Testing 13 moments of three boson modes

The a are boson annihilation operators. Does any state have these means?
  (a) ⟨a₁a₃⟩ = −0.2, ⟨a₁³a₂⟩ = 0.2, ⟨a₁†a₁⟩ = 1.48, ⟨a₃†a₃⟩ = 0.4, ⟨a₁²a₂²⟩ = 0.2, ⟨a₁†²a₁²⟩ = 1.58, ⟨a₂†²a₂²⟩ = 0.2, ⟨a₁†a₁²a₃⟩ = −0.1, ⟨a₂†²a₁a₂⟩ = −0.2, ⟨a₃†a₁a₂²⟩ = 0, ⟨a₃†a₁²a₂⟩ = 0.2, ⟨a₁†a₂†a₁a₂⟩ = 0.28, ⟨a₁†a₃†a₁a₃⟩ = 0
  (b) ⟨a₁a₃⟩ = 0.08, ⟨a₁³a₂⟩ = 0.6, ⟨a₁†a₁⟩ = 0.04, ⟨a₃†a₃⟩ = 1.56, ⟨a₁²a₂²⟩ = 0, ⟨a₁†²a₁²⟩ = 0, ⟨a₂†²a₂²⟩ = 0.08, ⟨a₁†a₁²a₃⟩ = −0.2, ⟨a₂†²a₁a₂⟩ = −0.1, ⟨a₃†a₁a₂²⟩ = 0, ⟨a₃†a₁²a₂⟩ = 0.6, ⟨a₁†a₂†a₁a₂⟩ = 0.4, ⟨a₁†a₃†a₁a₃⟩ = 0.22
  (c) ⟨a₁a₃⟩ = −0.24, ⟨a₁³a₂⟩ = 0, ⟨a₁†a₁⟩ = 0.8, ⟨a₃†a₃⟩ = 0.5, ⟨a₁²a₂²⟩ = 0, ⟨a₁†²a₁²⟩ = 0.82, ⟨a₂†²a₂²⟩ = 0.08, ⟨a₁†a₁²a₃⟩ = 0, ⟨a₂†²a₁a₂⟩ = 0.08, ⟨a₃†a₁a₂²⟩ = −0.2, ⟨a₃†a₁²a₂⟩ = 0, ⟨a₁†a₂†a₁a₂⟩ = 0.38, ⟨a₁†a₃†a₁a₃⟩ = 0.02
  (d) ⟨a₁a₃⟩ = 0.2, ⟨a₁³a₂⟩ = 0.3, ⟨a₁†a₁⟩ = 0.02, ⟨a₃†a₃⟩ = 0.2, ⟨a₁²a₂²⟩ = 0.2, ⟨a₁†²a₁²⟩ = 0.32, ⟨a₂†²a₂²⟩ = 0.78, ⟨a₁†a₁²a₃⟩ = −0.2, ⟨a₂†²a₁a₂⟩ = −0.2, ⟨a₃†a₁a₂²⟩ = 0, ⟨a₃†a₁²a₂⟩ = −0.2, ⟨a₁†a₂†a₁a₂⟩ = 0.3, ⟨a₁†a₃†a₁a₃⟩ = 0.02

(a) For A = x₁·a₁†² + x₂·a₁†a₃ + x₃·a₁a₂ + x₄·a₂² with real x, every state has ⟨A†A⟩ = xᵀMx ≥ 0. Here Mᵢⱼ is the real part of ⟨Oᵢ†Oⱼ⟩, for the operators O in A. The given means are real, so the adjoint of each operator has the same mean:
  M₁₁ = 2 + 4⟨a₁†a₁⟩ + ⟨a₁†²a₁²⟩; M₁₂ = 2⟨a₁a₃⟩ + ⟨a₁†a₁²a₃⟩; M₁₃ = ⟨a₁³a₂⟩; M₁₄ = ⟨a₁²a₂²⟩
  M₂₂ = ⟨a₃†a₃⟩ + ⟨a₁†a₃†a₁a₃⟩; M₂₃ = ⟨a₃†a₁²a₂⟩; M₂₄ = ⟨a₃†a₁a₂²⟩
  M₃₃ = ⟨a₁†a₂†a₁a₂⟩; M₃₄ = ⟨a₂†²a₁a₂⟩
  M₄₄ = ⟨a₂†²a₂²⟩
With the given numbers, M = [[9.5, −0.5, 0.2, 0.2], [−0.5, 0.4, 0.2, 0], [0.2, 0.2, 0.28, −0.2], [0.2, 0, −0.2, 0.2]]. No principal 2 × 2 minor is negative. Completing squares,
  50xᵀMx = 10(x₁ − x₃ + x₄)² + (10x₁ + 5x₂ + 2x₃)² + (5/73)(73x₁ − 15x₂)² − (1490/73)x₂².

The squared forms are independent, so a negative coefficient makes xᵀMx negative for some x, and no state has these means. For example, A = −2a₁a₂ + a₁†a₃ − 2a₂² demands ⟨a₃†a₃⟩ − 4⟨a₃†a₁a₂²⟩ + 8⟨a₂†²a₁a₂⟩ − 4⟨a₃†a₁²a₂⟩ + 4⟨a₁†a₂†a₁a₂⟩ + ⟨a₁†a₃†a₁a₃⟩ + 4⟨a₂†²a₂²⟩ ≥ 0, but 0.4 + 8·(−0.2) − 4·0.2 + 4·0.28 + 4·0.2 = −0.08.

(b) With the given numbers, M = [[2.16, −0.04, 0.6, 0], [−0.04, 1.78, 0.6, 0], [0.6, 0.6, 0.4, −0.1], [0, 0, −0.1, 0.08]]. Completing squares,
  50xᵀMx = (1/4)(−5x₃ + 4x₄)² + (5/44)(24x₁ + 24x₂ + 11x₃)² + (7/407)(−106x₁ + 37x₂)² − (5576/37)x₁².

No state has these means: A = −3a₁a₂ + a₁†a₃ + a₁†² − 2a₂² demands 2 + 4⟨a₁a₃⟩ + 4⟨a₁†a₁⟩ + ⟨a₃†a₃⟩ − 4⟨a₃†a₁a₂²⟩ + 12⟨a₂†²a₁a₂⟩ − 6⟨a₃†a₁²a₂⟩ − 4⟨a₁²a₂²⟩ − 6⟨a₁³a₂⟩ + 9⟨a₁†a₂†a₁a₂⟩ + ⟨a₁†a₃†a₁a₃⟩ + 2⟨a₁†a₁²a₃⟩ + ⟨a₁†²a₁²⟩ + 4⟨a₂†²a₂²⟩ ≥ 0, but 2 + 4·0.08 + 4·0.04 + 1.56 + 12·(−0.1) − 6·0.6 − 6·0.6 + 9·0.4 + 0.22 + 2·(−0.2) + 4·0.08 = −0.62.

(c) With the given numbers, M = [[6.02, −0.48, 0, 0], [−0.48, 0.52, 0, −0.2], [0, 0, 0.38, 0.08], [0, −0.2, 0.08, 0.08]]. Completing squares,
  50xᵀMx = (1/19)(19x₃ + 4x₄)² + (5/57)(−19x₂ + 6x₄)² + (1/301)(301x₁ − 24x₂)² − (6845/903)x₂².

No state has these means: A = −a₁a₂ + a₁†a₃ + 3a₂² demands ⟨a₃†a₃⟩ + 6⟨a₃†a₁a₂²⟩ − 6⟨a₂†²a₁a₂⟩ − 2⟨a₃†a₁²a₂⟩ + ⟨a₁†a₂†a₁a₂⟩ + ⟨a₁†a₃†a₁a₃⟩ + 9⟨a₂†²a₂²⟩ ≥ 0, but 0.5 + 6·(−0.2) − 6·0.08 + 0.38 + 0.02 + 9·0.08 = −0.06.

(d) With the given numbers, M = [[2.4, 0.2, 0.3, 0.2], [0.2, 0.22, −0.2, 0], [0.3, −0.2, 0.3, −0.2], [0.2, 0, −0.2, 0.78]]. Completing squares,
  50xᵀMx = (1/11)(10x₁ + 11x₂ − 10x₃)² + (5/143)(53x₁ + 13x₃ − 22x₄)² + (165/13)(x₁ + 4x₄)² − 181x₄².

No state has these means: A = −3a₁a₂ − 3a₁†a₃ + a₁†² − a₂² demands 2 − 12⟨a₁a₃⟩ + 4⟨a₁†a₁⟩ + 9⟨a₃†a₃⟩ + 6⟨a₃†a₁a₂²⟩ + 6⟨a₂†²a₁a₂⟩ + 18⟨a₃†a₁²a₂⟩ − 2⟨a₁²a₂²⟩ − 6⟨a₁³a₂⟩ + 9⟨a₁†a₂†a₁a₂⟩ + 9⟨a₁†a₃†a₁a₃⟩ − 6⟨a₁†a₁²a₃⟩ + ⟨a₁†²a₁²⟩ + ⟨a₂†²a₂²⟩ ≥ 0, but 2 − 12·0.2 + 4·0.02 + 9·0.2 + 6·(−0.2) + 18·(−0.2) − 2·0.2 − 6·0.3 + 9·0.3 + 9·0.02 − 6·(−0.2) + 0.32 + 0.78 = −0.34.